Low levels of a sum of two powers, bounded by tangent power laws

In the continuum in three dimensions, H = −∇² + V(r) (ħ = 1, mass ½), with V(r) = r + 15√r. A level (n,ℓ) has n radial nodes and angular momentum ℓ. Bound (0,0), (0,1), (1,0), (0,2), (0,3), (1,2), (0,4), (1,3) and (3,0), with errors relative to each level's kinetic energy.

Bounds are rounded outwards (lower ones down, upper ones up). Errors and gaps come from the printed numbers.

Here V′ = 7.5/√r + 1 is positive, and V″ = −3.75/r^(3/2). If V is a convex function of h(r), each tangent c + a h lies below V and bounds every level from below, by min–max. Concavity gives upper bounds. Any contact radius t is valid. The tables round the best t, and give the tangent's a and c, the level in the potential a h, and the bound that results. Errors are measured from the middle of the node count's intervals, in the last table.

For h = −1/r, rV″ + 2V′ = 11.25/√r + 2 is positive, so V is convex in h. Then a = 7.5t^(3/2) + t² and c = 22.5√t + 2t. The Coulomb levels give E ≥ c − 0.25a²/N², with N = n + ℓ + 1. This is best where t³V′ = 7.5t^(5/2) + t³ equals 2N².
level | N | t | a | c | level of a h | lower | error
(0,0) | 1 | 0.57 | 3.5525 | 18.127 | −3.155 | 14.97 | 51%
(0,1) | 2 | 0.98 | 8.2365 | 24.234 | −4.240 | 19.99 | 28%
(1,0) | 2 | 0.98 | 8.2365 | 24.234 | −4.240 | 19.99 | 74%
(0,2) | 3 | 1.34 | 13.43 | 28.726 | −5.010 | 23.71 | 19%
(0,3) | 4 | 1.68 | 19.154 | 32.523 | −5.732 | 26.79 | 15%
(1,2) | 4 | 1.68 | 19.154 | 32.523 | −5.732 | 26.79 | 41%
(0,4) | 5 | 1.99 | 25.014 | 35.720 | −6.257 | 29.46 | 12%
(1,3) | 5 | 1.99 | 25.014 | 35.720 | −6.257 | 29.46 | 33%
(3,0) | 4 | 1.68 | 19.154 | 32.523 | −5.732 | 26.79 | 85%

For h = r², rV″ − V′ = −11.25/√r − 1 is negative, so V is concave in h. Then a = 3.75/t^(3/2) + 0.5/t and c = 11.25√t + 0.5t. The oscillator gives E ≤ c + M√a, with M = 4n + 2ℓ + 3. This is best where t³V′ = 7.5t^(5/2) + t³ equals 0.5M².
level | M | t | a | c | level of a h | upper | error
(0,0) | 3 | 0.78 | 6.085 | 10.326 | 7.400 | 17.73 | 28%
(0,1) | 5 | 1.16 | 3.433 | 12.697 | 9.264 | 21.97 | 17%
(1,0) | 7 | 1.51 | 2.3521 | 14.579 | 10.736 | 25.32 | 32%
(0,2) | 7 | 1.51 | 2.3521 | 14.579 | 10.736 | 25.32 | 12%
(0,3) | 9 | 1.84 | 1.7742 | 16.180 | 11.988 | 28.17 | 8.9%
(1,2) | 11 | 2.1 | 1.47036 | 17.353 | 13.338 | 30.70 | 21%
(0,4) | 11 | 2.1 | 1.47036 | 17.353 | 13.338 | 30.70 | 7.4%
(1,3) | 13 | 2.4 | 1.2169 | 18.628 | 14.341 | 32.97 | 18%
(3,0) | 15 | 2.7 | 1.03044 | 19.836 | 15.227 | 35.07 | 32%

For h = √r, rV″ + V′/2 = 0.5 is positive, so V is convex in h. Then a = 15 + 2√t and c = −t. By scaling, E ≥ c + ε a^(4/5), where ε is a node-count bound for −∇² + √r.
level | ε | t | a | c | level of a h | lower | error
(0,0) | 1.8333 | 0.7 | 16.6733 | −0.7000 | 17.4121 | 16.712 | 1.2%
(0,1) | 2.3004 | 1.09 | 17.0881 | −1.0900 | 22.2822 | 21.192 | 0.84%
(1,0) | 2.5506 | 1.33 | 17.3065 | −1.3300 | 24.9580 | 23.628 | 1.8%
(0,2) | 2.6575 | 1.44 | 17.4000 | −1.4400 | 26.1164 | 24.676 | 0.67%
(0,3) | 2.9544 | 1.77 | 17.66083 | −1.7700 | 29.3818 | 27.611 | 0.57%
(1,2) | 3.1203 | 1.97 | 17.80713 | −1.9700 | 31.2372 | 29.267 | 1.4%
(0,4) | 3.2123 | 2.1 | 17.8983 | −2.1000 | 32.2898 | 30.189 | 0.49%
(1,3) | 3.3575 | 2.3 | 18.03315 | −2.3000 | 33.9526 | 31.652 | 1.3%
(3,0) | 3.4521 | 2.4 | 18.098 | −2.400 | 35.010 | 32.61 | 2.4%

For h = r, V″ = −3.75/r^(3/2) is negative, so V is concave in h. Then a = 7.5/√t + 1 and c = 7.5√t. By scaling, E ≤ c + ε a^(2/3), where ε is a node-count bound for −∇² + r.
level | ε | t | a | c | level of a h | upper | error
(0,0) | 2.3382 | 0.73 | 9.7781 | 6.408 | 10.692 | 17.10 | 9.9%
(0,1) | 3.3613 | 1.12 | 8.0868 | 7.937 | 13.542 | 21.48 | 5.6%
(1,0) | 4.088 | 1.4 | 7.3387 | 8.874 | 15.438 | 24.32 | 12%
(0,2) | 4.2482 | 1.47 | 7.1859 | 9.093 | 15.819 | 24.92 | 4.0%
(0,3) | 5.051 | 1.8 | 6.5901699 | 10.062 | 17.754 | 27.82 | 3.0%
(1,2) | 5.6298 | 2 | 6.3033 | 10.607 | 19.210 | 29.82 | 7.4%
(0,4) | 5.7945 | 2.1 | 6.1755 | 10.869 | 19.504 | 30.38 | 2.5%
(1,3) | 6.3322 | 2.3 | 5.9454 | 11.374 | 20.781 | 32.16 | 6.2%
(3,0) | 6.7868 | 2.5 | 5.7434 | 11.859 | 21.766 | 33.63 | 12%

A validated node count gives the true levels. They are shown with the gap between the best bounds above, the uncertified kinetic energy and mean radius, and the local power 1 + rV″/V′ there:
level | E between | envelope gap | ⟨T⟩ | ⟨r⟩ | power
(0,0) | 16.7535 and 16.7536 | 11% | 3.50 | 0.737 | 0.55
(0,1) | 21.2296 and 21.2297 | 6.4% | 4.47 | 1.12 | 0.56
(1,0) | 23.7187 and 23.7188 | 14% | 5.03 | 1.42 | 0.57
(0,2) | 24.7108 and 24.7109 | 4.7% | 5.24 | 1.47 | 0.57
(0,3) | 27.6443 and 27.6444 | 3.5% | 5.89 | 1.80 | 0.58
(1,2) | 29.3552 and 29.3553 | 8.8% | 6.28 | 2.05 | 0.58
(0,4) | 30.2207 and 30.2208 | 3.0% | 6.47 | 2.11 | 0.58
(1,3) | 31.7391 and 31.7392 | 7.4% | 6.82 | 2.35 | 0.58
(3,0) | 32.779 and 32.780 | 14% | 7.07 | 2.55 | 0.59

Of the eight steps between these levels in order of energy, the envelopes prove all. Convexity in −1/r itself (Baumgartner–Grosse–Martin) puts (1,0) above (0,1), (1,2) above (0,3) and (1,3) above (0,4), in fact by 2.5, 1.7 and 1.5. Concavity in r² puts (1,0) below (0,2) and (1,2) below (0,4), in fact by 0.99 and 0.87.